Forces and potentials from energy bounds for ¹A₁, ³A₁ and ³B₂ in HeH₄⁴⁺ (regular pentagon, R = 2 bohr)

Two electrons move in the continuum around fixed nuclei: He, H(1), H(2), H(3) and H(4) go round a regular pentagon of side R, where R = 2. In atomic units Ĥ = h₁ + h₂ + 1/r₁₂, with h = −∇²/2 − 2/r_He − 1/r_H(1) − 1/r_H(2) − 1/r_H(3) − 1/r_H(4). Energies omit the nuclear repulsion, 3·1/2 + 2·2/2 + 3·1/3.236 + 2·2/3.236 ≈ 5.663. The point group is C2v, with He at (0, 0, 1.42), H(1) at (0, 1.62, 0.24) and H(2) at (0, 1.00, −1.66) and the others placed by symmetry. In each of the sectors ¹A₁ (totally symmetric), ³A₁ and ³B₂ (transforming like y), the levels are E₀ ≤ E₁ ≤ …, with each multiplet counted once. What does an enclosure of E₀ prove about the exact state?

Bounds are rounded outwards (lower ones and ρ down, upper ones up), and the factor 2λ + 2c − s is rounded up. Relative widths come from the printed numbers.

Certified lower bounds on the levels of h include −3.659 (1a₁), −2.717 (2a₁), −2.510 (1b₂), −2.138 (3a₁), −1.914 (2b₂) and −1.762 (4a₁). Their sums bound the levels of Ĥ, as the repulsion is positive. Bazley's projection, 1/r₁₂ ≥ (Q r₁₂ Q)⁻¹ with Q spanned by the pairs of 31 orbitals, restores part of it:

sector | some low configurations without repulsion | Bazley's E₀ ≥ | Bazley's E₁ ≥
¹A₁ | (1a₁)² −7.318, 1a₁ 2a₁ −6.376, 1a₁ 3a₁ −5.797 | −6.374 | −5.869
³A₁ | 1a₁ 2a₁ −6.376, 1a₁ 3a₁ −5.797, 1a₁ 4a₁ −5.421 | −5.968 | −5.380
³B₂ | 1a₁ 1b₂ −6.169, 1a₁ 2b₂ −5.573, 2a₁ 1b₂ −5.227 | −5.720 | −5.193

A normalized ψ of K correlated Gaussians has λ = ⟨Ĥ⟩ and r = (Ĥ − λ)ψ. Even with half its kinetic energy, h is certified to stay above −6.8. So with T the electrons' kinetic energy and any s > 0, Ĥ + c ≥ (T + s)/2 for c = 13.6 + s/2. Given ρ ≤ E₁ and μ ≥ ⟨r|(Ĥ + c)⁻¹|r⟩, the weighted Temple inequality bounds λ − E₀ by ε = μ(ρ + c)/(ρ − λ). Where Bazley's bound on E₀ is closer, ε is the distance to that. The part χ of ψ orthogonal to the exact state lies above ρ and has ⟨χ|Ĥ − E₀|χ⟩ ≤ ε, so ‖χ‖² ≤ b = ε/(ρ − λ) and ⟨χ|T|χ⟩ ≤ τ = 2ε + (2λ + 2c − s)b. By hydrogen's inequality ⟨χ|1/r|χ⟩ ≤ ‖χ‖‖∇χ‖, its 1/r₁₂ is at most √(bτ), and its Σ1/r over both electrons twice that. For an operator A ≥ 0, √⟨A⟩ obeys the triangle inequality, so the exact mean lies between the two values (√⟨ψ|A|ψ⟩ ± √⟨χ|A|χ⟩)², once the larger is divided by 1 − b. Each step is rounded outwards, with μ covering the rounding of λ, and each ± has one more unit in its last digit for the rounding of the root before it.

¹A₁ has ρ = −5.869, s = 2 and c = 14.6. Some smaller bases give:

K | λ | μ | ε | b | τ | √(T in ψ) ± √τ | exact T
64 | −6.31677 | 0.000387 | 0.00755 | 0.0169 | 0.262 | 1.623 ± 0.513 | [1.2, 4.7]
128 | −6.316905 | 4.66×10⁻⁵ | 0.000909 | 0.00203 | 0.0314 | 1.623 ± 0.179 | [2.0, 3.3]

At K = 256 (120 s), λ = −6.316921 and μ = 5.93×10⁻⁶. Rounding up, ε = 0.000116, b = 0.000116/0.447921 = 0.000259, τ = 2·0.000116 + 14.57·0.000259 = 0.00401 and √(bτ) = 0.00102.

A | mean in ψ | its root ± √(bound in χ) | exact mean | relative width
T | 2.63475 | 1.6232 ± 0.0635 | [2.43, 2.85] | 16%
1/r₁₂ | 0.79566 | 0.8920 ± 0.0321 | [0.73, 0.86] | 16%
Σ1/r_He | 3.01131 | 1.7353 ± 0.0453 | [2.85, 3.18] | 11%
Σ1/r_H(1) | 1.12193 | 1.0592 ± 0.0453 | [1.02, 1.23] | 19%
Σ1/r_H(2) | 0.74043 | 0.8605 ± 0.0453 | [0.66, 0.83] | 23%

³A₁ has ρ = −5.38, s = 5 and c = 16.1. Some smaller bases give:

K | λ | μ | ε | b | τ | √(T in ψ) ± √τ | exact T
32 | −5.9591 | 0.00202 | 0.0089 | 0.0154 | 0.254 | 1.648 ± 0.505 | [1.3, 4.8]
64 | −5.96009 | 0.000351 | 0.00649 | 0.0112 | 0.185 | 1.648 ± 0.432 | [1.4, 4.4]
128 | −5.960229 | 4.98×10⁻⁵ | 0.000921 | 0.00159 | 0.0262 | 1.648 ± 0.163 | [2.2, 3.3]

At K = 256 (120 s), λ = −5.960249 and μ = 6.10×10⁻⁶. Rounding up, ε = 0.000113, b = 0.000113/0.580249 = 0.000195, τ = 2·0.000113 + 15.28·0.000195 = 0.00321 and √(bτ) = 0.000792.

A | mean in ψ | its root ± √(bound in χ) | exact mean | relative width
T | 2.71521 | 1.6478 ± 0.0568 | [2.53, 2.91] | 14%
1/r₁₂ | 0.39077 | 0.6251 ± 0.0283 | [0.356, 0.428] | 18%
Σ1/r_He | 2.41074 | 1.5527 ± 0.0399 | [2.28, 2.54] | 11%
Σ1/r_H(1) | 1.03851 | 1.0191 ± 0.0399 | [0.95, 1.13] | 17%
Σ1/r_H(2) | 1.08385 | 1.0411 ± 0.0399 | [1.00, 1.17] | 16%

³B₂ has ρ = −5.193, s = 5 and c = 16.1. Some smaller bases give:

K | λ | μ | ε | b | τ | √(T in ψ) ± √τ | exact T
32 | −5.7058 | 0.00277 | 0.0142 | 0.0277 | 0.466 | 1.661 ± 0.684 | [0.9, 5.7]
64 | −5.70711 | 0.000419 | 0.00889 | 0.0173 | 0.291 | 1.661 ± 0.541 | [1.2, 5.0]
128 | −5.70729 | 5.62×10⁻⁵ | 0.00120 | 0.00234 | 0.0394 | 1.661 ± 0.200 | [2.1, 3.5]

At K = 256 (120 s), λ = −5.707319 and μ = 8.31×10⁻⁶. Rounding up, ε = 0.000177, b = 0.000177/0.514319 = 0.000345, τ = 2·0.000177 + 15.79·0.000345 = 0.00581 and √(bτ) = 0.00142.

A | mean in ψ | its root ± √(bound in χ) | exact mean | relative width
T | 2.75758 | 1.6606 ± 0.0764 | [2.50, 3.02] | 19%
1/r₁₂ | 0.43292 | 0.6580 ± 0.0378 | [0.384, 0.485] | 23%
Σ1/r_He | 2.34338 | 1.5308 ± 0.0534 | [2.18, 2.52] | 15%
Σ1/r_H(1) | 1.25738 | 1.1213 ± 0.0534 | [1.14, 1.39] | 20%
Σ1/r_H(2) | 0.84815 | 0.9210 ± 0.0534 | [0.75, 0.95] | 24%

The total energy E is E₀ ∈ [λ − ε, λ] plus the centres' own [5.6631, 5.6632]. The virial theorem gives the force on a uniform stretch, −R dE/dR = E + ⟨T⟩:

state | E | E + ⟨T⟩ | dE/dR | the frame tends to
¹A₁ | [−0.6540, −0.6537] | [1.7760, 2.1963] | [−1.10, −0.88] | expand
³A₁ | [−0.2973, −0.2970] | [2.2327, 2.6130] | [−1.31, −1.11] | expand
³B₂ | [−0.0444, −0.0441] | [2.4556, 2.9759] | [−1.49, −1.22] | expand

The exact means are ordered (with chains of overlapping ones in braces) as follows.
T: {¹A₁, ³B₂, ³A₁}
1/r₁₂: {³A₁, ³B₂} < ¹A₁
Σ1/r_He: {³B₂, ³A₁} < ¹A₁
Σ1/r_H(1): {³A₁, ¹A₁, ³B₂}, where ³A₁ lies below ³B₂
Σ1/r_H(2): {¹A₁, ³B₂} < ³A₁